Forces and potentials from energy bounds for ¹A₁, ³B₂ and ¹B₂ in Li₂⁴⁺ beside a charge −1 (isosceles triangle with apex angle 120°, R = 1.25 bohr)

Two electrons move in the continuum around fixed point charges: Li(1) and Li(2) are each a distance R from X, at an angle of 120°, where R = 1.25. In atomic units Ĥ = h₁ + h₂ + 1/r₁₂, with h = −∇²/2 − 3/r_Li(1) + 1/r_X − 3/r_Li(2). Energies omit the Coulomb energy among the centres, −2·3/1.25 + 9/2.165 ≈ −0.643. The point group is C2v, with Li(1) at (0, 1.08, −0.09), X at (0, 0, 0.54) and Li(2) at (0, −1.08, −0.09). In each of the sectors ¹A₁ (totally symmetric), ³B₂ (transforming like y) and ¹B₂, the levels are E₀ ≤ E₁ ≤ …, with each multiplet counted once. What does an enclosure of E₀ prove about the exact state?

Bounds are rounded outwards (lower ones and ρ down, upper ones up), and the factor 2λ + 2c − s is rounded up. Relative widths come from the printed numbers.

Certified lower bounds on the levels of h include −5.140 (1a₁), −5.045 (1b₂), −2.056 (2a₁) and −1.721 (3a₁). Their sums bound the levels of Ĥ, as the repulsion is positive. Bazley's projection, 1/r₁₂ ≥ (Q r₁₂ Q)⁻¹ with Q spanned by the pairs of 31 orbitals, restores part of it:

sector | some low configurations without repulsion | Bazley's E₀ ≥ | Bazley's E₁ ≥
¹A₁ | (1a₁)² −10.280, (1b₂)² −10.090, 1a₁ 2a₁ −7.196 | −9.734 | −8.612
³B₂ | 1a₁ 1b₂ −10.185, 1b₂ 2a₁ −7.101, 1b₂ 3a₁ −6.766 | −9.725 | −6.549
¹B₂ | 1a₁ 1b₂ −10.185, 1b₂ 2a₁ −7.101, 1b₂ 3a₁ −6.766 | −8.623 | −6.522

A normalized ψ of K correlated Gaussians has λ = ⟨Ĥ⟩ and r = (Ĥ − λ)ψ. Even with half its kinetic energy, h is certified to stay above −11.5. So with T the electrons' kinetic energy and any s > 0, Ĥ + c ≥ (T + s)/2 for c = 23 + s/2. Given ρ ≤ E₁ and μ ≥ ⟨r|(Ĥ + c)⁻¹|r⟩, the weighted Temple inequality bounds λ − E₀ by ε = μ(ρ + c)/(ρ − λ). Where Bazley's bound on E₀ is closer, ε is the distance to that. The part χ of ψ orthogonal to the exact state lies above ρ and has ⟨χ|Ĥ − E₀|χ⟩ ≤ ε, so ‖χ‖² ≤ b = ε/(ρ − λ) and ⟨χ|T|χ⟩ ≤ τ = 2ε + (2λ + 2c − s)b. By hydrogen's inequality ⟨χ|1/r|χ⟩ ≤ ‖χ‖‖∇χ‖, its 1/r₁₂ is at most √(bτ), and its Σ1/r over both electrons twice that. For an operator A ≥ 0, √⟨A⟩ obeys the triangle inequality, so the exact mean lies between the two values (√⟨ψ|A|ψ⟩ ± √⟨χ|A|χ⟩)², once the larger is divided by 1 − b. Each step is rounded outwards, with μ covering the rounding of λ, and each ± has one more unit in its last digit for the rounding of the root before it.

¹A₁ has ρ = −8.612, s = 5 and c = 25.5. Some smaller bases give:

K | λ | μ | ε | b | τ | √(T in ψ) ± √τ | exact T
16 | −9.7265 | 0.00313 | 0.0075 | 0.00673 | 0.194 | 2.983 ± 0.442 | [6.4, 11.9]
32 | −9.72778 | 0.000478 | 0.00622 | 0.00558 | 0.161 | 2.982 ± 0.403 | [6.6, 11.6]
64 | −9.727954 | 4.01×10⁻⁵ | 0.000607 | 0.000544 | 0.0157 | 2.982 ± 0.127 | [8.1, 9.7]

At K = 128 (12 s), λ = −9.7279671 and μ = 4.20×10⁻⁶. Rounding up, ε = 0.0000636, b = 0.0000636/1.1159671 = 5.70×10⁻⁵, τ = 2·0.0000636 + 26.55·5.70×10⁻⁵ = 0.00165 and √(bτ) = 0.000307.

A | mean in ψ | its root ± √(bound in χ) | exact mean | relative width
T | 8.89188 | 2.9819 ± 0.0408 | [8.65, 9.14] | 5.5%
1/r₁₂ | 0.46663 | 0.6831 ± 0.0177 | [0.442, 0.492] | 11%
Σ1/r_Li(1) | 3.44423 | 1.8559 ± 0.0249 | [3.35, 3.54] | 5.5%
Σ1/r_X | 1.57888 | 1.2565 ± 0.0249 | [1.51, 1.65] | 8.9%

³B₂ has ρ = −6.549, s = 5 and c = 25.5. Some smaller bases give:

K | λ | μ | ε | b | τ | √(T in ψ) ± √τ | exact T
16 | −9.71943 | 0.00158 | 0.00557 | 0.00176 | 0.0580 | 2.995 ± 0.242 | [7.5, 10.5]
32 | −9.72001 | 0.000202 | 0.00121 | 0.000382 | 0.0126 | 2.995 ± 0.114 | [8.3, 9.7]
64 | −9.720091 | 1.80×10⁻⁵ | 0.000108 | 3.41×10⁻⁵ | 0.00113 | 2.9949 ± 0.0338 | [8.76, 9.18]

At K = 128 (12 s), λ = −9.7200977 and μ = 2.07×10⁻⁶. Rounding up, ε = 0.0000124, b = 0.0000124/3.1710977 = 3.92×10⁻⁶, τ = 2·0.0000124 + 26.56·3.92×10⁻⁶ = 0.000129 and √(bτ) = 2.25×10⁻⁵.

A | mean in ψ | its root ± √(bound in χ) | exact mean | relative width
T | 8.96968 | 2.9949 ± 0.0115 | [8.90, 9.04] | 1.6%
1/r₁₂ | 0.459198 | 0.67764 ± 0.00476 | [0.452, 0.466] | 3.0%
Σ1/r_Li(1) | 3.453990 | 1.85849 ± 0.00672 | [3.429, 3.480] | 1.5%
Σ1/r_X | 1.574967 | 1.25498 ± 0.00672 | [1.558, 1.592] | 2.2%

¹B₂ has ρ = −6.522, s = 5 and c = 25.5. Some smaller bases give:

K | λ | μ | ε | b | τ | √(T in ψ) ± √τ | exact T
32 | −8.47079 | 0.000847 | 0.00825 | 0.00424 | 0.140 | 2.692 ± 0.376 | [5.3, 9.5]
64 | −8.471113 | 9.12×10⁻⁵ | 0.000888 | 0.000456 | 0.0151 | 2.692 ± 0.124 | [6.5, 8.0]
128 | −8.471146 | 1.13×10⁻⁵ | 0.000111 | 5.70×10⁻⁵ | 0.00188 | 2.6917 ± 0.0435 | [7.01, 7.49]

At K = 256 (44 s), λ = −8.4711496 and μ = 2.30×10⁻⁶. Rounding up, ε = 0.0000224, b = 0.0000224/1.9491496 = 1.15×10⁻⁵, τ = 2·0.0000224 + 29.06·1.15×10⁻⁵ = 0.000379 and √(bτ) = 6.61×10⁻⁵.

A | mean in ψ | its root ± √(bound in χ) | exact mean | relative width
T | 7.24519 | 2.6917 ± 0.0196 | [7.14, 7.36] | 3.0%
1/r₁₂ | 1.554882 | 1.24695 ± 0.00815 | [1.534, 1.576] | 2.7%
Σ1/r_Li(1) | 3.14099 | 1.7723 ± 0.0116 | [3.100, 3.183] | 2.6%
Σ1/r_X | 1.57471 | 1.2549 ± 0.0116 | [1.545, 1.605] | 3.8%

The total energy E is E₀ ∈ [λ − ε, λ] plus the centres' own [−0.6431, −0.6430]. The virial theorem gives the force on a uniform stretch, −R dE/dR = E + ⟨T⟩:

state | E | E + ⟨T⟩ | dE/dR | the frame tends to
¹A₁ | [−10.3712, −10.3709] | [−1.7212, −1.2309] | [0.98, 1.38] | shrink
³B₂ | [−10.3633, −10.3630] | [−1.4633, −1.3230] | [1.05, 1.18] | shrink
¹B₂ | [−9.1143, −9.1141] | [−1.9743, −1.7541] | [1.40, 1.58] | shrink

The exact means are ordered (with overlapping ones in braces) as follows.
T: ¹B₂ < {¹A₁, ³B₂}
1/r₁₂: {¹A₁, ³B₂} < ¹B₂
Σ1/r_Li(1): ¹B₂ < {¹A₁, ³B₂}
Σ1/r_X: {¹A₁, ¹B₂, ³B₂}